The transverse-field Ising model on a triangulated polyhedron with 8 vertices, at Γ = 1.5

With Pauli matrices on 8 sites, H = C − Γ Σ Xᵢ and C = Σ J ZᵢZⱼ over 18 bonds:
J = 2 on 1–2, 6–8
J = 1 on 2–3, 3–4, 3–5, 3–7, 4–5, 4–7, 5–6, 5–7
J = −1 on 1–3, 1–4, 2–4, 2–7, 4–6, 5–8, 6–7, 7–8
Bound the lowest energy E₀.

Bounds are rounded outwards (lower ones down, upper ones up), and the values g(b) are rounded down before they are summed. Errors come from the printed bounds.

C is least, −12, in 4 configurations, such as {2,4,6,7} down, which frustrates 1–4, 3–5, 4–7, 7–8. So −12 − 8×1.5 = −24 ≤ E₀ ≤ −12. Give each site half of its bonds' energy, of size at most ½Σ|J|. Xᵢ anticommutes with that, so E₀ ≥ −2×√(1.5² + 2²) − 4×√(1.5² + 2.5²) − 2×√(1.5² + 3²) ≥ −23.371. That ignores frustration. Sharing out only 0.45C, and bounding the rest by C's minimum, E₀ ≥ −0.55×12 − 2×√(1.5² + 0.9²) − 4×√(1.5² + 1.125²) − 2×√(1.5² + 1.35²) ≥ −21.635.

No off-diagonal element is positive, so E₀ ≥ min Hψ/ψ over configurations, for any ψ > 0 (Barta). Take ψ = r^(C/2) with r = 0.781. If flipping site i raises C by 2bᵢ, then Hψ/ψ = Σ g(bᵢ) with g(b) = −b/2 − 1.5×0.781ᵇ, which is at least −3.341 at b = 6, −2.936 at 5, −2.559 at 4, −2.215 at 3, −1.915 at 2, −1.672 at 1, −1.5 at 0, −1.421 at −1, −1.46 at −2, −1.649 at −3, −2.032 at −4, −2.663 at −5, −3.61 at −6. The worst configuration at each value of C:
C | configurations | down spins of the worst | Hψ/ψ
−12 | 4 | {2,4,6,7} | 2g(5) + 2g(3) + 4g(2) ≥ −17.962
−8 | 14 | {1,3,6} | 2g(5) + g(4) + g(2) + 2g(1) + g(0) + g(−2) ≥ −16.65
−6 | 28 | {2,3,4,6,7} | 2g(5) + g(3) + g(2) + 3g(0) + g(−3) ≥ −16.151
−4 | 20 | {1,3,4,5} | g(6) + g(4) + g(3) + g(1) + 2g(−1) + 2g(−2) ≥ −15.549
−2 | 40 | {2,4,7} | g(5) + g(3) + g(2) + g(1) + 2g(0) + g(−2) + g(−5) ≥ −15.861
0 | 42 | {2,4,5,7} | 2g(5) + g(2) + g(−1) + 2g(−2) + g(−3) + g(−4) ≥ −15.809
2 | 40 | {1,2,3,6} | g(4) + g(3) + 2g(1) + 2g(−2) + g(−4) + g(−5) ≥ −15.733
4 | 40 | {2…7} | 2g(3) + 2g(0) + 2g(−2) + 2g(−5) ≥ −15.676
6 | 8 | {1,2,5,6} | g(2) + g(1) + 2g(−1) + g(−2) + g(−3) + 2g(−4) ≥ −13.602
8 | 6 | {1,2,6} | g(4) + g(1) + g(−1) + 2g(−3) + 2g(−4) + g(−6) ≥ −16.624
10 | 12 | {2,3,4,5,7} | g(3) + g(0) + 2g(−3) + 3g(−4) + g(−5) ≥ −15.772
16 | 2 | {3,4,5,7} | 4g(−3) + 2g(−4) + 2g(−6) ≥ −17.88
So Barta's bound is E₀ ≥ −17.962.

The eigenvector certifies −15.96907 ≤ E₀ ≤ −15.96906. It has mean X ≈ 0.68, and weight ≈ 0.38 on the 4 minima of C. Optimized Barta and Rayleigh bounds, with sizes counted after symmetry, and errors from that upper end relative to the 3.96906 that it gains below −12:
  log ψ ∝ C (1 parameter): −17.953 (50%) and −15.787 (4.6%)
  a weight per bond (10 parameters): −16.652 (17%) and −15.916 (1.3%)
  + ZᵢZⱼ at distance 2 (15 parameters): −16.278 (7.8%) and −15.9604 (0.22%)
  + all ZᵢZⱼ (16 parameters): −16.251 (7.1%) and −15.9610 (0.20%)
  + any function of each bᵢ (27 parameters): −16.032 (1.6%) and −15.9677 (0.034%)
Minimizing ⟨H⟩ subject only to ⟨O†O⟩ ≥ 0 needs no enumeration. It gives −16.430 (12%; 52 moments) with O spanned by 1 and single Paulis, −16.430 (12%; 139 moments) with bond ZZ too and −15.9711 (0.051%; 905 moments, 0.5 s) with all bond strings.

The two simple lower bounds at other fields, each retuned, with wC shared out among the sites and the rest bounded by C's minimum:
Γ | w | anticommutation ≥ | r | Barta ≥ | E₀ ≤
0.25 | 0.1 | −13.64 | 0.555 | −12.42 | −12.09
1 | 0.3 | −18.43 | 0.727 | −15.29 | −13.67
3 | 0.9 | −31.27 | 0.8643 | −27.74 | −25.96
10 | 1 | −82.51 | 0.9527 | −81.30 | −80.58